A ground-state bootstrap for a spin-½ chain with XIZ, ZIX, XZ and ZX terms

Each site n ∈ ℤ has a spin ½, with Pauli matrices Xₙ, Yₙ, Zₙ, and

H = Σₙ [−XₙZₙ₊₂ − ZₙXₙ₊₂ + XₙZₙ₊₁ + ZₙXₙ₊₁].

Without a trial state, bound ⟨XₙZₙ₊₂⟩ and the energy per site, e, in every translation-invariant ground state.

Bounds are rounded outwards (lower ones down, upper ones up). Widths and percentages come from the printed bounds.

A ground state is stationary and no local operator A can lower its energy, so ⟨[H, A]⟩ = 0 and ⟨A†[H, A]⟩ ≥ 0. Here

[H, Xₙ] = 2i(Xₙ₋₁Yₙ + YₙXₙ₊₁ − Xₙ₋₂Yₙ − YₙXₙ₊₂),
[H, Yₙ] = 2i(−Xₙ₋₁Xₙ + Zₙ₋₁Zₙ − XₙXₙ₊₁ + ZₙZₙ₊₁ + Xₙ₋₂Xₙ − Zₙ₋₂Zₙ + XₙXₙ₊₂ − ZₙZₙ₊₂),
[H, Zₙ] = 2i(−Zₙ₋₁Yₙ − YₙZₙ₊₁ + Zₙ₋₂Yₙ + YₙZₙ₊₂).

A semidefinite program over locally translation-invariant density matrices on four spins gives only ⟨XₙZₙ₊₂⟩ ≥ −1. Each line adds one equation, or the real part of one inequality, rescaled and with its strings translated to the origin. It was picked for its gain and brevity, from up to 12 violated ones tried at that step. Its value at the previous optimum and the program's new bound follow.
- A = Z₁ + 2iY₁Z₂: ⟨13X₁Z₂ + 5Z₁X₂ − 4Z₁Z₂ − 13X₁Z₃ − 13Z₁X₃ + 4Z₁Z₃ − 4Z₁Z₄⟩ ≤ −4 (was 13.00), and now ⟨XₙZₙ₊₂⟩ ≥ −0.815.
- A = X₁ − Z₁ − iY₁X₂: ⟨X₁Z₂ + 5Z₁X₂ + 2Z₁Z₂ − 5X₁Z₃ − 3Z₁X₃ − 2Z₁Z₃ − 2X₁X₄ − 2Z₁X₄⟩ ≤ −2 (was 3.34), and now ⟨XₙZₙ₊₂⟩ ≥ −0.524.
- A = 2Z₁ + iX₁Y₂ + iY₁X₂: ⟨X₁Z₂ + Z₁X₂ − 4X₁Z₃ − 2Z₁X₃ − X₁Z₄ − 3Z₁X₄⟩ ≤ 0 (was 1.05), and now ⟨XₙZₙ₊₂⟩ ≥ −0.486.
- A = 2Z₁ − X₂ + 2iY₁Z₂: ⟨17X₁Z₂ − 4Y₁Y₂ + 5Z₁X₂ − 8Z₁Z₂ − 17X₁Z₃ − 17Z₁X₃ + 8Z₁Z₃ − 8Z₁Z₄⟩ ≤ −8 (was −6.06), and now ⟨XₙZₙ₊₂⟩ ≥ −0.464.

Starting afresh from e ≤ 2.450:
- A = Z₁ + 2iY₁Z₂ − 2iZ₁Y₂: ⟨25X₁Z₂ + 25Z₁X₂ − 8Z₁Z₂ − 4X₁X₃ − 33X₁Z₃ − 33Z₁X₃ + 8Z₁Z₃ + 8X₁Z₄ + 8Z₁X₄ − 4Z₁Z₄⟩ ≤ −4 (was 85.50), and now e ≤ 0.478.
- A = Z₁ + iY₁Z₂ + iZ₁Y₂: ⟨3X₁Z₂ + 3Z₁X₂ + 2X₁X₃ − 5X₁Z₃ − 5Z₁X₃ − 2X₁Z₄ − 2Z₁X₄ − 2Z₁Z₄⟩ ≤ −2 (was 4.50), and now e ≤ 0.227.
- A = 2Y₁ + 2Y₂ + iX₁X₂: ⟨4X₁X₂ − 13X₁Z₂ − 4Y₁Y₂ − 13Z₁X₂ − 4X₁X₃ + 9X₁Z₃ + 9Z₁X₃ + 4X₁X₄⟩ ≥ 4 (was −4.49), and now e ≤ 0.050.
No short condition was found that clearly improves ⟨XₙZₙ₊₂⟩ ≤ 1.

The state may be averaged over complex conjugation and over the Pauli strings that commute with H, which settles many equations. With the remaining ones that fit the window (for single strings A within it), and the inequalities of all A on k adjacent spins, the bounds are as follows. Widths are those of e, relative to the estimate |e| ≈ 2.13931 from the trial state below.

spins | k | equations | ⟨XₙZₙ₊₂⟩ | e | width / |e| | time
3 | 1 | 1 | −1 to 1 | −2.450 to 0.001 | 115% | 0.08 s
4 | 2 | 1 | −0.255 to 1 | −2.450 to −0.404 | 96% | 0.1 s
5 | 3 | 14 | 0.013 to 0.606 | −2.166 to −0.909 | 59% | 0.7 s
6 | 3 | 42 | 0.058 to 0.581 | −2.158 to −0.921 | 58% | 9 s

A matrix-product state of bond dimension 32 has ⟨XₙZₙ₊₂⟩ = 0.5468 and proves e ≤ −2.13931. On six spins:

conditions | ⟨XₙZₙ₊₂⟩
equations only | −0.645 to 0.645
equations, k = 1 | −0.639 to 0.645
equations, k = 2 | −0.131 to 0.602
equations, k = 3 | 0.058 to 0.581
e ≤ −2.13931 only | 0.499 to 0.600
equations, k = 3, e ≤ −2.13931 | 0.528 to 0.570

The interval from commutators, of width 0.523, is 5.2 times wider than the one from the trial energy, of width 0.101. On six spins positivity alone gives e ≥ −2.158, and commutators add nothing to these digits. Without a trial state, the best bounds are 0.058 ≤ ⟨XₙZₙ₊₂⟩ ≤ 0.581 and −2.158 ≤ e ≤ −0.921. They come from the first table's row for six spins. The programs' certificates are not printed.